A moment hierarchy for spins 3/2 and 5/2 on a tube of 6 stacked triangles

Sites 1, 2, 3, 7…12, 16, 17, 18 have spin s = 3/2; sites 4, 5, 6, 13, 14, 15 have spin s = 5/2. H = Σ J Sᵢ·Sⱼ over 33 bonds:
J = 3 on 1–4, 2–5, 3–6, 4–7, 5–8, 6–9, 10–13, 11–14, 12–15, 13–16, 14–17, 15–18
J = 2 on 4–5, 4–6, 5–6, 13–14, 13–15, 14–15
J = −1 on 1–2, 1–3, 2–3, 7–8, 7–9, 7–10, 8–9, 8–11, 9–12, 10–11, 10–12, 11–12, 16–17, 16–18, 17–18
It has 7.8×10¹¹ states and 12 site symmetries. Enclose its ground-state energy E₀.

Bounds are rounded outwards (lower ones down, upper ones up). Gaps and percentages come from the printed bounds.

Luttinger–Tisza. As a matrix, J + diag(μ) ⪰ 0 for μ = 3.86 on {1,2,3,16,17,18}, 5.71 on {4,5,6,13,14,15} and 4.86 on {7…12}. Then H + ½Σ μSᵢ² is a sum of squares, and E₀ ≥ −½Σ μ s(s+1) = −½(6×3.86×3.75 + 6×5.71×8.75 + 6×4.86×3.75) ≥ −247.99. With s² instead, unentangled states have ⟨H⟩ ≥ −165.93.

Or split H into solvable pieces and their symmetry images, and add up the minima. S(A) sums the spins on the sites A:
  3 S₄·S(1,7) ≥ −3×(5/2)×(3 + 1) = −30; likewise S₅·S(2,8), S₆·S(3,9), S₁₃·S(10,16), S₁₄·S(11,17) and S₁₅·S(12,18)
  S(4,5,6)² ≥ (1/2)×(3/2) = 0.75; likewise S(13,14,15)²
  −S₁·S₂ ≥ −(3/2)×(3/2) = −2.25; likewise S₁·S₃, S₂·S₃, S₁₆·S₁₇, S₁₆·S₁₈ and S₁₇·S₁₈
  −S₇·S₈ ≥ −(3/2)×(3/2) = −2.25; likewise S₇·S₉, S₈·S₉, S₁₀·S₁₁, S₁₀·S₁₂ and S₁₁·S₁₂
  −S₇·S₁₀ ≥ −(3/2)×(3/2) = −2.25; likewise S₈·S₁₁ and S₉·S₁₂
Subtract the squares' s(s+1) terms, 6×8.75 = 52.5. So E₀ ≥ −6×30 + 2×0.75 − 6×2.25 − 6×2.25 − 3×2.25 − 52.5 = −264.75. Luttinger–Tisza's optimum would make 3 S₄·S(1,7) ≈ −33.5, below its minimum.

Matrix-product states of spin 0 keeping 10, 30, 100 and 300 multiplets (14 s) certify E₀ ≤ −193.96, −200.00, −200.85 and −200.87. From below, minimize ⟨H⟩ over moments that obey ⟨O†O⟩ ≥ 0 for O in a growing span of operators, and two commutator conditions that any ground state meets. Quadratics are Sᵢ·Sⱼ, Sᵢ×Sⱼ and the symmetric traceless tensors SᵢᵃSⱼᵇ (also with i = j). Gaps are relative to the best trial energy, −200.87:
  the identity and the 18 spins, which is Luttinger–Tisza with the best μ (21 moments, <0.1 s): E₀ ≥ −247.81, gap 23%
  + quadratics on the 33 bonds (251 moments, <0.1 s): E₀ ≥ −207.03, gap 3.1%
  + quadratics on 75 pairs within distance 2 (672 moments, 0.4 s): E₀ ≥ −204.61, gap 1.9%
  + quadratics on all 153 pairs (1116 moments, 3 s): E₀ ≥ −203.94, gap 1.5%
  + ⟨[H, Sᵢ·Sⱼ×Sₖ]⟩ = 0 (1116 moments, 2 s): E₀ ≥ −203.85, gap 1.5%
  + ⟨[O†, [H, O]]⟩ ≥ 0 (1116 moments, 6 s): E₀ ≥ −203.55, gap 1.3%
  + Sᵢ(Sⱼ·Sₖ) and Sᵢ·Sⱼ×Sₖ on connected sites (4837 moments, 41 s): E₀ ≥ −201.60, gap 0.36%
So −11.200 ≤ E₀/18 ≤ −11.159. Entanglement gains at least −165.93 + 200.87 = 34.94, and the enclosure's width, 0.73, is 2.1% of that.

The quadratics gain 43.87 in reaching −203.94. That bound falls to −207.38 (8% of the gain lost) without Sᵢ·Sⱼ, falls to −234.85 (70% of the gain lost) without Sᵢ×Sⱼ and falls to −203.98 (under 1% of the gain lost) without the tensors.

Uncertified mean ⟨Sᵢ·Sⱼ⟩ in the last relaxation (trial state in brackets), for 81 of the 153 pairs:
  distance 1: −0.79 (−0.93) on 6 pairs like 1–2, −4.79 (−4.82) on 6 pairs like 1–4, −2.95 (−2.96) on 6 pairs like 4–5, −4.70 (−4.72) on 6 pairs like 4–7, −0.82 (−0.96) on 6 pairs like 7–8, 1.67 (1.65) on 3 pairs like 7–10
  distance 2: 1.55 (1.64) on 12 pairs like 1–5
  distance 3: −0.99 (−1.12) on 12 pairs like 1–8
  distance 4: −0.82 (−0.88) on 12 pairs like 1–11
  distance 5: 1.18 (1.22) on 12 pairs like 1–14
The pieces' gap of 32% arises as the trial state's unrounded correlations give 3 S₄·S(1,7) ≈ −28.6 against −30, S(4,5,6)² ≈ 8.5 against 0.75, −S₁·S₂ ≈ 0.9 against −2.25, −S₇·S₈ ≈ 1.0 against −2.25 and −S₇·S₁₀ ≈ −1.65 against −2.25.

With ⟨H⟩ at most the trial energy, quadratics and commutators certify that in any ground state ⟨Sᵢ·Sⱼ⟩, averaged over the 3 pairs like 7–10, is in [0.45, 1.99], out of [−3.75, 2.25]. Likewise S(S+1) ≤ 54.8, so the total spin is at most 6.